Ground-state phase diagram of the hard-core lattice gas on the honeycomb lattice

The infinite honeycomb lattice consists of the integer points (x, y) with x − y not divisible by 3, with metric R² = x² + xy + y². Each site has an occupation n = 0 or 1, and H = Σ V nᵢnⱼ − Σ μ nᵢ, counting each pair once, with couplings labelled by symmetry class. No two particles may form a pair of class 1 or 2.

class | R² | example | pairs per site
1 | 1 | (1,0) to (0,1) | 3/2
2 | 3 | (2,0) to (0,1) | 3
3 | 4 | (−1,0) to (1,0) | 3/2
4 | 7 | (−2,0) to (0,1) | 3

Bound the ground-state energy per site, E₀, for all real V₃, V₄ and μ.

With spatial averages θ = ⟨n⟩ and P = ⟨nᵢnⱼ⟩, the energy per site is E = −μθ + (3/2)V₃P₃ + 3V₄P₄. An inequality that holds in every state of a small cluster can be averaged over all the cluster's symmetry images. That makes it a linear constraint on these moments in any configuration, periodic or not. Below, a, b, c, … are the values on a cluster's sites, in order, and brackets give the classes of their pairs.

On the right triangle a (−1,0), b (1,0), c (0,2) [bc excluded; ab in class 3; ac in 4], the integer N = b+c−a has ⟨N⟩ = θ and ⟨N²⟩ = 3θ − 2P₃ − 2P₄, so N(N−1) ≥ 0 gives L₁ = θ − P₃ − P₄ ≥ 0.
On the 4-site cluster a (1,0), b (0,1), c (3,1), d (0,2) [ab, ad, bd excluded; ac, cd in 4; bc in a further class 5, with R² = 9], N = a+b−c+d has ⟨N⟩ = 2θ and ⟨N²⟩ = 4θ − 4P₄ − 2P₅, so N(N−1) ≥ 0 gives θ − 2P₄ − P₅ ≥ 0. On a (1,−1), b (−1,0), c (2,0), d (0,2) [ab, ac excluded; cd in 3; ad, bd in 4; bc in 5], N = a+b+c−d has ⟨N⟩ = 2θ and ⟨N²⟩ = 4θ − 2P₃ − 4P₄ + 2P₅, so N(N−1) ≥ 0 gives θ − P₃ − 2P₄ + P₅ ≥ 0. Adding these two cancels P₅ and leaves L₂ = 2θ − P₃ − 4P₄ ≥ 0.
On the regular hexagon a (1,0), b (2,0), c (0,1), d (2,1), e (0,2), f (1,2) [ab, ac, ad, ae, bc, bd, bf, ce, cf, de, df, ef excluded; af, be, cd in 3], N = a+b+c+d+e+f has ⟨N⟩ = 6θ and ⟨N²⟩ = 6θ + 6P₃, so (N−1)(N−2) ≥ 0 gives L₃ = 1 − 6θ + 3P₃ ≥ 0.
On a (1,−1), b (1,0), c (2,0), d (−1,1), e (0,1), f (0,2) [ab, ac, ae, bc, bd, be, bf, ce, de, df, ef excluded; ad, cf in 3; af, cd in 4], N = a+b+c+d+e+f has ⟨N⟩ = 6θ and ⟨N²⟩ = 6θ + 4P₃ + 4P₄, so (N−1)(N−2) ≥ 0 gives L₄ = 1 − 6θ + 2P₃ + 2P₄ ≥ 0.

These, with the obvious P₃ ≥ 0 and P₄ ≥ 0, enclose a polytope with 5 vertices. As E is linear, its least value at a vertex bounds E₀ from below.

vertex | k with Lₖ = 0 | θ | P₃ | P₄ | E
I | 1, 2 | 0 | 0 | 0 | 0
II | 3, 4 | 1/6 | 0 | 0 | −μ/6
III | 1, 4 | 1/4 | 1/4 | 0 | (3V₃ − 2μ)/8
IV | 1, 2, 3, 4 | 1/4 | 1/6 | 1/12 | (V₃ + V₄ − μ)/4
V | 2, 3 | 1/6 | 0 | 1/12 | (3V₄ − 2μ)/12

Periodic structures realize these:
I: the empty lattice.
II: particles only at (0,1), with periods (3,0), (0,3) (6-site √3×√3 cell).
III: particles only at (0,1), (2,1), with periods (2,2), (−2,4) (8-site 2×2 cell).
IV: particles only where 4x − y ≡ 1, 11 mod 12 (8-site cell).
V: particles only where 4x − y ≡ 1, 8 mod 18 (12-site cell).

As all 5 are realized, the bound is always exact. A realized vertex is a ground state wherever no adjacent vertex (in brackets) is lower:
I: μ ≤ 0 (II), 3V₃ ≥ 2μ (III), V₃ + V₄ ≥ μ (IV), 3V₄ ≥ 2μ (V).
II: μ ≥ 0 (I), 9V₃ ≥ 2μ (III), 3V₃ + 3V₄ ≥ μ (IV), V₄ ≥ 0 (V).
III: 2μ ≥ 3V₃ (I), 2μ ≥ 9V₃ (II), 2V₄ ≥ V₃ (IV).
IV: μ ≥ V₃ + V₄ (I), μ ≥ 3V₃ + 3V₄ (II), V₃ ≥ 2V₄ (III), μ ≥ 3V₃ (V).
V: 2μ ≥ 3V₄ (I), V₄ ≤ 0 (II), 3V₃ ≥ μ (IV).

The last table starts from the box in which each moment has its own range, and admits the Lₖ by cluster size. It counts the region's vertices and those that a structure realizes. The searches whose results were kept took 0.09 s, with candidate clusters and inequalities already listed.

inequalities | vertices | realized | relative volume
none | 8 | 1 | 1040
up to 3 sites | 4 | 1 | 173
up to 4 sites | 5 | 1 | 115
up to 6 sites | 5 | 5 | 1.00